Three-index conditions on a few orbitals: triplet FCuO, (10e, 7o)

The model geometry, chosen for the triplet, is linear, with these bond lengths in Å: Cu–O 1.71; Cu–F 1.74. H is the Coulomb Hamiltonian of 10 electrons in the 7 natural orbitals of a ³A₂ CASSCF/cc-pVDZ solution, with 18 inner orbitals (11 a₁, 1 a₂, 3 b₁, 3 b₂) kept full. This finite model is defined by its integrals in double precision, and its lower bounds say nothing about the continuum.

Orbitals (C2v labels; main atomic weights; outer means beyond the valence shells):
1 (a₁): Cu 3dσ
2 (a₁): σ on O; O 2p 83%
3 (b₁), 4 (b₂): π(Cu–O); Cu 3d 58%, O 2p 42%
5 (b₁), 6 (b₂): π*(Cu–O); O 2p 58%, Cu 3d 40%
7 (a₁): partly outer σ

The determinant Φ with occupations |2222110⟩ and unpaired spins up lies at −1813.1301 hartree. E is H's lowest triplet eigenvalue, in millihartree (mEh) from there, and −E will be called the correlation energy. On which orbitals must T1 and T2′ be imposed to mend the DQG lower bound?

Energy bounds are rounded outwards (lower ones down, upper ones up). The gaps and percentages that follow come from the printed numbers.

⟨H⟩ is linear in the one- and two-electron density matrices (the moments), so its minimum under conditions that every state obeys is a lower bound, here certified in interval arithmetic. The minimizing moments are called the optimum. With annihilators a, occupations n = a†a and their total N, ⟨B†B⟩ ≥ 0 for any linear combination B of monomials aa (D), a†a† (Q) or a†a (G). For aaa (T1) or a†aa (T2), the three-electron terms cancel in ⟨B†B + BB†⟩ ≥ 0. T2′ is ⟨B†B + CC†⟩ ≥ 0, where C is of type a†aa and B adds single annihilators to it. With S_z = S = 1, the sum rules are ⟨X(N↑ − 6)⟩ = ⟨X(N↓ − 4)⟩ = ⟨XS₊⟩ = 0 for X = 1 or a†a.

Full CI (56 ³A₂ functions) gives a state Ψ with the leading weights |2222110⟩ 0.774, |2211220⟩ 0.206, |2022112⟩ 0.0055, |2112211⟩ 0.0031, |2121121⟩ 0.0031, |2011222⟩ 0.0029 and occupations 1.996, 1.975, 1.785, 1.785, 1.215, 1.215, 0.029. Ψ proves E ≤ −168.1224 and is numerically exact, so a lower bound's gap to that is its own slack. DQG gives E ≥ −172.40 in 0.4 s, a gap of 4.2776 mEh, or 2.5% of the correlation energy.

Restricted to k orbitals, T1 and T2′ are matrices with one row for each operator, or C(2k,3) + 2k C(2k,2) + 2k rows. The DQG optimum, with (uncertified) occupations 1.993, 1.969, 1.791, 1.791, 1.210, 1.210, 0.036, violates them by over 10⁻⁵ on 1 of the 21 pairs, 13 of the 35 triples and 29 of the 35 quadruples of orbitals. An eigenvalue is the least value of a condition's mean square over B with coefficients of norm 1. Each line below adds the conditions on one of the most violated sets to DQG, or on all sets of a size at once, as separate matrices.
orbitals | rows | lowest eigenvalue | E ≥ | DQG gap closed
{2,7} | 32 | −0.00015 | −172.40 | 0%
{1,2,7} | 116 | −0.0019 | −171.96 | 10%
{2,5,7} | 116 | −0.00083 | −172.39 | 0.2%
{2,6,7} | 116 | −0.00083 | −172.39 | 0.2%
{2,3,5,7} | 288 | −0.0024 | −172.25 | 3.5%
{2,4,6,7} | 288 | −0.0024 | −172.25 | 3.5%
{1,2,5,7} | 288 | −0.0021 | −171.93 | 11%
{1,2,6,7} | 288 | −0.0021 | −171.93 | 11%
all pairs | 672 | – | −172.40 | 0%
all triples | 4060 | – | −171.96 | 10%

Now grow the best of those quadruples, 1 [Cu 3dσ], 2 [σ on O], 5 [π*(Cu–O)] and 7 [partly outer σ], by adding each time the orbital that exposes the lowest eigenvalue. The DQG optimum violates T1 on the set. For B = a₇↓a₂↓a₁↓ (braces are anticommutators), {B†, B} = n₁↓n₂↓n₇↓ + (1−n₁↓)(1−n₂↓)(1−n₇↓) = 1 − n₁↓ − n₂↓ − n₇↓ + n₁↓n₂↓ + n₁↓n₇↓ + n₂↓n₇↓ has the mean 0.0002 in Ψ, but −0.0007 in that optimum.
The DQG optimum violates T2′ on the set. Take B₁ = a†₇↑a₇↓a₁↓ and B₂ = a†₇↑a₇↓a₂↓.
rounded mean of | Ψ | DQG
{B₁†, B₁} = n₁↓(1−n₇↑)n₇↓ + (1−n₁↓)n₇↑(1−n₇↓) = n₇↑ − n₁↓n₇↑ + n₁↓n₇↓ − n₇↑n₇↓ | 0.0034 | 0.0042
{B₂†, B₂} = n₂↓(1−n₇↑)n₇↓ + (1−n₂↓)n₇↑(1−n₇↓) | 0.0020 | −0.0002
{B₁†, B₂} = [(1−n₇↑)n₇↓ − n₇↑(1−n₇↓)]a†₁↓a₂↓ = −(n₇↑ − n₇↓)a†₁↓a₂↓ | 0.0019 | 0.0029
The last column's −0.0002 for B₂ is already impossible, and the cross term makes it worse. For B = B₁ − 2B₂, ⟨B†B + BB†⟩ = 0.0042 − 4×0.0002 − 4×0.0029 = −0.0082, against 0.0038 in Ψ. With 288 rows on {1,2,5,7} (0.6 s), E ≥ −171.93: 11% of the DQG gap is closed.

Adding orbital 3, 4 or 6 would expose an eigenvalue of −0.0011, −0.00015 or −0.00020, so 3 [π(Cu–O)] is next. The previous optimum violates T1 on the enlarged set. Take B₁ = a₅↓a₃↓a₁↓ and B₂ = a₇↓a₂↓a₁↓.
rounded mean of | Ψ | optimum
{B₁†, B₁} = n₁↓n₃↓n₅↓ + (1−n₁↓)(1−n₃↓)(1−n₅↓) = 1 − n₁↓ − n₃↓ − n₅↓ + n₁↓n₃↓ + n₁↓n₅↓ + n₃↓n₅↓ | 0.00040 | 0.00028
{B₂†, B₂} = n₁↓n₂↓n₇↓ + (1−n₁↓)(1−n₂↓)(1−n₇↓) | 0.00021 | 0.00000
{B₁†, B₂} = [n₁↓ + (1−n₁↓)]a†₃↓a†₅↓a₇↓a₂↓ = a†₃↓a†₅↓a₇↓a₂↓ | −0.00011 | −0.00012
In the last column B₂ has a mean square of about zero, which by Cauchy–Schwarz leaves no room for such a cross term. For B = B₁ + 2B₂, ⟨B†B + BB†⟩ = 0.00028 + 4×0.00000 − 4×0.00012 = −0.00020, against 0.00080 in Ψ.
The previous optimum violates T2′ on the enlarged set. Take B₁ = a†₇↑a₃↓a₂↓, B₂ = a†₂↑a₇↓a₃↓, B₃ = a†₇↑a₅↓a₂↓ and B₄ = a†₂↑a₅↓a₂↓, with {B₂†, B₃} = 0.
rounded mean of | Ψ | optimum
{B₁†, B₁} = n₂↓n₃↓(1−n₇↑) + (1−n₂↓)(1−n₃↓)n₇↑ = n₇↑ + n₂↓n₃↓ − n₂↓n₇↑ − n₃↓n₇↑ | 0.77778 | 0.78356
{B₂†, B₂} = (1−n₂↑)n₃↓n₇↓ + n₂↑(1−n₃↓)(1−n₇↓) | 0.21311 | 0.20352
{B₃†, B₃} = n₂↓n₅↓(1−n₇↑) + (1−n₂↓)(1−n₅↓)n₇↑ | 0.21308 | 0.20313
{B₄†, B₄} = (1−n₂↑)n₂↓n₅↓ + n₂↑(1−n₂↓)(1−n₅↓) | 0.00359 | 0.00499
{B₁†, B₂} = [n₃↓ + (1−n₃↓)]a†₂↑a†₂↓a₇↓a₇↑ = a†₂↑a†₂↓a₇↓a₇↑ | −0.08967 | −0.09486
{B₁†, B₃} = [n₂↓(1−n₇↑) − (1−n₂↓)n₇↑]a†₃↓a₅↓ = (n₂↓ − n₇↑)a†₃↓a₅↓ | 0.00176 | −0.00272
{B₁†, B₄} = [n₂↓ + (1−n₂↓)]a†₂↑a†₃↓a₇↑a₅↓ = a†₂↑a†₃↓a₇↑a₅↓ | 0.03495 | 0.04449
{B₂†, B₄} = [(1−n₂↑) + n₂↑]a†₃↓a†₇↓a₅↓a₂↓ = a†₃↓a†₇↓a₅↓a₂↓ | −0.01987 | −0.02706
{B₃†, B₄} = −[n₂↓n₅↓ − (1−n₂↓)(1−n₅↓)]a†₂↑a₇↑ = (1 − n₂↓ − n₅↓)a†₂↑a₇↑ | 0.00680 | 0.00639
For B = B₁ − 3B₂ + B₃ − 24B₄, the last column gives ⟨B†B + BB†⟩ = 0.78356 + 9×0.20352 + 0.20313 + 576×0.00499 + 6×0.09486 − 2×0.00272 − 48×0.04449 − 144×0.02706 − 48×0.00639 = −0.08255, against 0.65295 in Ψ. With 580 rows on {1,2,3,5,7} (1 s), E ≥ −171.51: 21% of the DQG gap is closed.

Adding orbital 4 or 6 would expose an eigenvalue of −0.0065 or −0.0062, so 4 [π(Cu–O)] is next. The previous optimum violates T1 on the enlarged set. Take B₁ = a₄↓a₃↓a₂↓ and B₂ = a₇↓a₅↓a₄↓.
rounded mean of | Ψ | optimum
{B₁†, B₁} = n₂↓n₃↓n₄↓ + (1−n₂↓)(1−n₃↓)(1−n₄↓) = 1 − n₂↓ − n₃↓ − n₄↓ + n₂↓n₃↓ + n₂↓n₄↓ + n₃↓n₄↓ | 0.7785 | 0.7859
{B₂†, B₂} = n₄↓n₅↓n₇↓ + (1−n₄↓)(1−n₅↓)(1−n₇↓) | 0.0038 | −0.0003
{B₁†, B₂} = [n₄↓ + (1−n₄↓)]a†₂↓a†₃↓a₇↓a₅↓ = a†₂↓a†₃↓a₇↓a₅↓ | 0.0358 | 0.0449
The last column's −0.0003 for B₂ is already impossible, and the cross term makes it worse. For B = B₁ − 11B₂, ⟨B†B + BB†⟩ = 0.7859 − 121×0.0003 − 22×0.0449 = −0.2382, against 0.4507 in Ψ.
The previous optimum violates T2′ on the enlarged set. Take B₁ = a†₅↓a₄↓a₂↓ and B₂ = a†₃↓a₇↓a₄↓.
rounded mean of | Ψ | optimum
{B₁†, B₁} = n₂↓n₄↓(1−n₅↓) + (1−n₂↓)(1−n₄↓)n₅↓ = n₅↓ + n₂↓n₄↓ − n₂↓n₅↓ − n₄↓n₅↓ | 0.7787 | 0.7855
{B₂†, B₂} = (1−n₃↓)n₄↓n₇↓ + n₃↓(1−n₄↓)(1−n₇↓) | 0.0040 | −0.0004
{B₁†, B₂} = −[n₄↓ + (1−n₄↓)]a†₂↓a†₃↓a₇↓a₅↓ = −a†₂↓a†₃↓a₇↓a₅↓ | −0.0358 | −0.0449
The last column's −0.0004 for B₂ is already impossible, and the cross term makes it worse. For B = B₁ + 11B₂, ⟨B†B + BB†⟩ = 0.7855 − 121×0.0004 − 22×0.0449 = −0.2507, against 0.4751 in Ψ. With 1,024 rows on {1,2,3,4,5,7} (1.6 s), E ≥ −171.22: 28% of the DQG gap is closed.

Orbital 6 [π*(Cu–O)] comes last. With 1,652 rows on {1,2,3,4,5,6,7} (3.9 s), E ≥ −168.2109: 98% of the DQG gap is closed, and 0.0885 mEh (0.053% of the correlation energy) is left.

Leaving one orbital out loses part of the full gain, from DQG to T1 and T2′ on all orbitals:
orbital | occupation in Ψ | E ≥ | share of the full gain lost
1 [Cu 3dσ] | 1.996 | −169.778 | 37%
2 [σ on O] | 1.975 | −172.01 | 91%
3 [π(Cu–O)] | 1.785 | −171.24 | 72%
4 [π(Cu–O)] | 1.785 | −171.24 | 72%
5 [π*(Cu–O)] | 1.215 | −171.22 | 72%
6 [π*(Cu–O)] | 1.215 | −171.22 | 72%
7 [partly outer σ] | 0.029 | −172.09 | 93%